Temple's bound for an excited level of BeLi₂HeH₂¹³⁺ as a piece of the body-centred cubic lattice

Nuclei 1–6, of charges 3, 3, 4, 1, 1, 2, are fixed at (0,1,0), (0,1,2), (1,0,1), (2,1,0), (2,1,2) and (3,2,1), in units of 1/√3. An electron in ℝ³, at distances r₁, …, r₆ from them, has H = −½Δ − 3/r₁ − 3/r₂ − 4/r₃ − 1/r₄ − 1/r₅ − 2/r₆ in atomic units. We enclose the lowest level E that transforms like z under Cs, about the centroid, from a trial function's mean ⟨H⟩ and variance σ².

Bounds are rounded outwards (lower ones down, upper ones up), and gaps come from the printed numbers. Each basis's ⟨H⟩ and Eckart's numerator are rounded up, and ρ and Eckart's denominator down.

The point group Cs makes the sites within {1,2} and {4,5} equivalent. The distances, which the sums use unrounded, are
site | to 1 | to 2 | to 3 | to 4 | to 5 | to 6 | others' charge/distance, summed
1 | 0 | 1.15 | 1 | 1.15 | 1.63 | 1.91 | 9.12
3 | 1 | 1 | 0 | 1 | 1 | 1.63 | 9.22
4 | 1.15 | 1.63 | 1 | 0 | 1.15 | 1 | 11.3
6 | 1.91 | 1.91 | 1.63 | 1 | 1 | 0 | 7.58

All trial functions below have E's symmetry. If ρ is at most the next level of that symmetry, then ⟨(H−E)(H−ρ)⟩ ≥ 0, so E ≥ ⟨H⟩ − σ²/(ρ − ⟨H⟩) once ⟨H⟩ < ρ. Birman–Schwinger with N Sturmian shells on each of the 6 sites and a bounded tail certifies these floors under the first three such levels:
N | lowest | second | third | time
2 | −22.2 | −14.9 | −14.1 | 20 ms
4 | −14.6 | −10.2 | −8.52 | 20 ms
6 | −13.4 | −9.55 | −8.03 | 50 ms
8 | −13.2 | −9.42 | −7.97 | 0.3 s
11 | −13.05 | −9.367 | −7.948 | 3.3 s
So take ρ = −9.37.

As a first trial function u, add up
3e^(−1.2rᵢ²) + 10e^(−6rᵢ²) + 5e^(−40rᵢ²) for i = 1, and its negative for i = 2;
e^(−1.2rᵢ²) for i = 4, and its negative for i = 5.
With T = −½Δ and V = T − H, normalized u has ⟨T⟩ = 6.08, ⟨V⟩ = 18.61, ‖Tu‖² = 102.0, 2⟨Tu,Vu⟩ = 361.0 and ⟨V²⟩ = 439.5. So ⟨H⟩ is in [−12.54, −12.53] and σ² = ‖Hu‖² − ⟨H⟩² ≈ 102.0 − 361.0 + 439.5 − 157.2, from unrounded integrals, is at most 23.4, which gives E ≥ −12.54 − 23.4/3.16 ≥ −20.0.

Now give each site Gaussians with exponents 0.12×2.5ʲ, j = 0–32 for s, 0–16 for p, 0–7 for d and 2–5 for f, and keep their combinations of that symmetry; the interval integrals take 13 s. Temple uses the Ritz vector, and Lehmann's bound is Temple's maximized over the basis, which grows in j or in angular momentum, whichever gives the smaller σ². The split is the percentage of σ² within 0.03 of a site, from 0.03 to 0.3, and beyond 0.3 (uncertified).
basis | size | ⟨H⟩ | σ² ≤ | split | Temple | Lehmann | its gap/(−E)
s, j≤4 | 10 | −12.31 | 31.7 | 33/53/14 | −23.1 | −19.6 | 56%
s, j≤7 | 16 | −12.68 | 19.3 | 77/14/9 | −18.6 | −16.9 | 33%
s, j≤11 | 24 | −12.69 | 5.30 | 62/6/32 | −14.3 | −14.2 | 12%
s, j≤16 | 34 | −12.691 | 2.31 | 15/13/72 | −13.39 | −13.30 | 4.7%
sp, j≤16 | 170 | −12.965 | 0.684 | 46/10/44 | −13.16 | −13.13 | 1.3%
spd, j≤16 | 282 | −12.9801 | 0.325 | 95/1/4 | −13.071 | −13.039 | 0.45%
spd, j≤21 | 292 | −12.9801 | 0.0511 | 65/7/28 | −12.995 | −12.992 | 0.092%
spd, j≤26 | 302 | −12.98011 | 0.0225 | 20/17/63 | −12.9864 | −12.9847 | 0.035%
spdf, j≤26 | 382 | −12.98045 | 0.00417 | 78/4/18 | −12.9817 | −12.9816 | 0.0089%
spdf, j≤32 | 394 | −12.980458 | 0.00120 | 22/14/64 | −12.98080 | −12.98073 | 0.0021%
In the last row Temple's bound is 0.00120/3.61 ≈ 0.00033 under ⟨H⟩, and beats the Sturmian floor −13.05.

Raising the top exponent from 279397 to 2.7×10⁷ divides σ² by 6.4 and lifts Temple's bound by 0.076, while the unrounded ⟨H⟩ moves by 4×10⁻⁸. A missing cusp costs variance in proportion to (charge × ψ)² at the site. The best ψ has |ψ| = 2.2 at {1,2}, |ψ| < 0.0001 at {3}, |ψ| = 0.19 at {4,5} and |ψ| < 0.0001 at {6}, which, counting every site, predicts shares of 100%, <1%, <1% and <1%; within 0.03 of the sites, the row spd, j≤16 has 100%, <1%, <1% and <1%. In the row spd, j≤16, Lehmann's vector cuts Temple's error, measured from −12.980458, 1.5-fold although only 69% of it is the wanted state; 31% is the last row's second Ritz state, at −9.34.

Leaving out some of the 394 functions moves the two unrounded bounds as follows:
left out | ⟨H⟩ rises by | Lehmann falls by
j>11 | 3.9×10⁻⁵ | 0.16
exponents up to 0.3 | 1.2×10⁻⁶ | 4.9×10⁻⁶
p | 0.015 | 0.054
d | 0.010 | 0.041
f | 0.00034 | 0.0032
those on {1,2} | 0.67 | 0.68
those on {3} | 0.0078 | 0.017
those on {4,5} | 0.0012 | 0.0022
those on {6} | 1.7×10⁻⁶ | 1.8×10⁻⁵

The second level's floor from N = 2, −14.9, is under E itself and can't serve as ρ. With ρ = −10.2 from N = 4, Temple's last gap would be 0.00043 in place of 0.00033. Lehmann's method with two levels under ρ = −7.95 gives E ≥ −12.98066. Its floor for the second level of this symmetry, with the second Ritz value, puts that level in [−9.33726, −9.33647], which is [3.64319, 3.64419] above E. By Eckart's inequality, at most (⟨H⟩ − E)/(ρ − E) ≤ 0.00021/3.61 ≤ 5.9×10⁻⁵ of the last Ritz vector's squared norm lies outside the true state. Altogether −12.98066 ≤ E ≤ −12.980458.